Counting the levels of a donor with a Gaussian central cell

In the continuum in three dimensions, H = −½∇² + V(r) in atomic units, with V(r) = −1/r − 8e^(−r²). For E = −0.0053, −0.009 and −0.021, limit the number N(ℓ) of levels below E with angular momentum ℓ, and the total Σ(2ℓ + 1)N(ℓ).

Limits and their constants are rounded outwards to the digits shown (lower ones down, upper ones up), before being turned into whole counts. The tables' limits and the percentages come from the printed numbers.

In t = ln r, N(ℓ) counts the levels of −d²/dt² − q below −λ², where λ = ℓ + ½ and q = r²(E − V)/0.5. At E = −0.0053, q = 2r − 0.0106r² + 16r²e^(−r²), which peaks at r ≈ 94 and vanishes at 189. As q ≤ 94.34 ≤ 10.5², only ℓ ≤ 9 can count (Hardy). Each nodal interval needs its own share of ∫q₊^p dt, where q₊ = max(q, 0) (Bargmann for p = 1, otherwise Glaser–Martin–Grosse–Thirring):
∫q₊ dt ≈ 196.68, times 1/2, gives N ≤ 98.34/λ
∫q₊² dt ≈ 11927, times 3/16, gives N ≤ 2237/λ³
∫q₊⁴ dt ≈ 7.2423×10⁷, times 945/8192, gives N ≤ 8355000/λ⁷
∫√q₊ dt ≈ 32.975, times 2/π, gives N ≤ 20.993, as V is monotonic (Calogero–Cohn)
Solvable wells in t, with y ∝ r^b, give both limits. Morse's c + A(2y − y²) has ⌈(√A − √(λ² − c))/|b| − ½⌉ levels. A negative count means none. Interval arithmetic proves:
(a) Aimed at ℓ = 0, y = r/94 allows q ≥ 94(2y − y²), so N ≥ ⌈9.195 − λ⌉.
(b) Aimed at ℓ = 6, y = r/94 allows q ≤ 6 + 89(2y − y²), so N ≤ ⌈8.934 − √(λ² − 6)⌉ for λ² > 6.
(c) Aimed at ℓ = 0, y = (r/80)^(3/4) allows q ≤ 0.16 + 110(2y − y²), so N ≤ ⌈13.485 − 4√(λ² − 0.16)/3⌉.
The table has the three integral limits that depend on λ, which are to be rounded down, and the lettered ones, which are to be rounded up. Then come the range that all the limits prove, Calogero and Cohn's included, and the true N from a validated node count.
ℓ | p=1 | p=2 | p=4 | (a) | (b) | (c) | proved | N
0 | 196.7 | 17900 | 1070000000 | 8.69 | none | 13.09 | 9–14 | 10
1 | 65.6 | 663 | 489000 | 7.69 | none | 11.56 | 8–12 | 9
2 | 39.4 | 144 | 13700 | 6.69 | 8.44 | 10.20 | 7–9 | 7
3 | 28.1 | 52.2 | 1300 | 5.69 | 6.44 | 8.85 | 6–7 | 6
4 | 21.9 | 24.6 | 224 | 4.69 | 5.16 | 7.51 | 5–6 | 5
5 | 17.9 | 13.5 | 54.9 | 3.69 | 4.01 | 6.18 | 4–5 | 4
6 | 15.2 | 8.15 | 17.1 | 2.69 | 2.92 | 4.84 | 3 | 3
7 | 13.2 | 5.31 | 6.26 | 1.69 | 1.85 | 3.50 | 2 | 2
8 | 11.6 | 3.65 | 2.61 | 0.69 | 0.80 | 2.17 | 1 | 1
9 | 10.4 | 2.61 | 1.20 | −0.31 | −0.24 | 0.83 | 0 | 0
The total, 289, is bracketed by 9 + 24 + 35 + 42 + 45 + 44 + 39 + 30 + 17 = 285 and 14 + 36 + 45 + 49 + 54 + 55 + 39 + 30 + 17 = 339. For ℓ ≤ 9, Bargmann alone allows 1925, and all the integrals 875. Numerically, as λ rises from ½, N drops at λ ≈ 1.08, 2.06, 2.41, 3.21, 4.21, 5.21, 6.21, 7.21, 8.21 and 9.21. These have Σλ ≈ 49.02 and Σλ³ ≈ 2222, which are 50% and 99% of their Lieb–Thirring limits, 98.34 and 2237.

At E = −0.009, q = 2r − 0.018r² + 16r²e^(−r²), which peaks at r ≈ 56 and vanishes at 111. As q ≤ 55.56 ≤ 7.5², only ℓ ≤ 6 can count. The integrals are about 119.11, 4175.3, 8712500 and 25.879, so N ≤ 59.56/λ, 782.9/λ³, 1006000/λ⁷ and 16.48.
(a) Aimed at ℓ = 4, y = r/56 allows q ≥ −1.82 + 57(2y − y²), so N ≥ ⌈7.049 − √(λ² + 1.82)⌉.
(b) Aimed at ℓ = 0, y = r/51 allows q ≥ 51(2y − y²), so N ≥ ⌈6.641 − λ⌉.
(c) Aimed at ℓ = 4, y = r/56 allows q ≤ 6.58 + 49(2y − y²), so N ≤ ⌈6.500 − √(λ² − 6.58)⌉ for λ² > 6.58.
(d) Aimed at ℓ = 0, y = (r/51)^(2/3) allows q ≤ 0.11 + 57(2y − y²), so N ≤ ⌈10.825 − 3√(λ² − 0.11)/2⌉.
ℓ | p=1 | p=2 | p=4 | (a) | (b) | (c) | (d) | proved | N
0 | 119.2 | 6270 | 129000000 | 5.61 | 6.14 | none | 10.27 | 7–11 | 8
1 | 39.8 | 232 | 58900 | 5.03 | 5.14 | none | 8.64 | 6–9 | 7
2 | 23.9 | 50.2 | 1650 | 4.20 | 4.14 | none | 7.11 | 5–8 | 5
3 | 17.1 | 18.3 | 157 | 3.29 | 3.14 | 4.12 | 5.60 | 4–5 | 4
4 | 13.3 | 8.60 | 26.93 | 2.35 | 2.14 | 2.81 | 4.10 | 3 | 3
5 | 10.9 | 4.71 | 6.61 | 1.38 | 1.14 | 1.64 | 2.60 | 2 | 2
6 | 9.17 | 2.86 | 2.06 | 0.41 | 0.14 | 0.53 | 1.09 | 1 | 1
The total, 144, is bracketed by 7 + 18 + 25 + 28 + 27 + 22 + 13 = 140 and 11 + 27 + 40 + 35 + 27 + 22 + 13 = 175.

At E = −0.021, q = 2r − 0.042r² + 16r²e^(−r²), which peaks at r ≈ 24 and vanishes at 47.6. As q ≤ 23.81 ≤ 5.5², only ℓ ≤ 4 can count. The integrals are about 55.619, 815.55, 296770 and 17.799, so N ≤ 27.81/λ, 153.0/λ³, 34240/λ⁷ and 11.34.
Pöschl and Teller's c + Ay/(1 + y)² has ⌈(√(A + b²/4) − 2√(λ² − c))/b − ½⌉ levels.
(a) Aimed at ℓ = 3, y = r/24 allows q ≥ −1.24 + 25(2y − y²), so N ≥ ⌈4.500 − √(λ² + 1.24)⌉.
(b) Aimed at ℓ = 0, y = r/22 allows q ≥ 22(2y − y²), so N ≥ ⌈4.190 − λ⌉.
(c) Aimed at ℓ = 3, y = (r/21)^(5/2) allows q ≤ 8.19 + 68y/(1 + y)², so N ≤ ⌈2.837 − 4√(λ² − 8.19)/5⌉ for λ² > 8.19.
(d) Aimed at ℓ = 0, y = (r/19)^(2/3) allows q ≤ 31(2y − y²), so N ≤ ⌈7.852 − 3λ/2⌉.
ℓ | p=1 | p=2 | p=4 | (a) | (b) | (c) | (d) | proved | N
0 | 55.7 | 1230 | 4390000 | 3.27 | 3.69 | none | 7.11 | 4–8 | 5
1 | 18.6 | 45.4 | 2010 | 2.63 | 2.69 | none | 5.61 | 3–6 | 4
2 | 11.2 | 9.80 | 56.1 | 1.76 | 1.69 | none | 4.11 | 2–5 | 2
3 | 7.95 | 3.57 | 5.33 | 0.82 | 0.69 | 1.23 | 2.61 | 1–2 | 1
4 | 6.18 | 1.68 | 0.92 | −0.14 | −0.31 | 0.06 | 1.11 | 0 | 0
The total, 34, is bracketed by 4 + 9 + 10 + 7 = 30 and 8 + 18 + 25 + 14 = 65.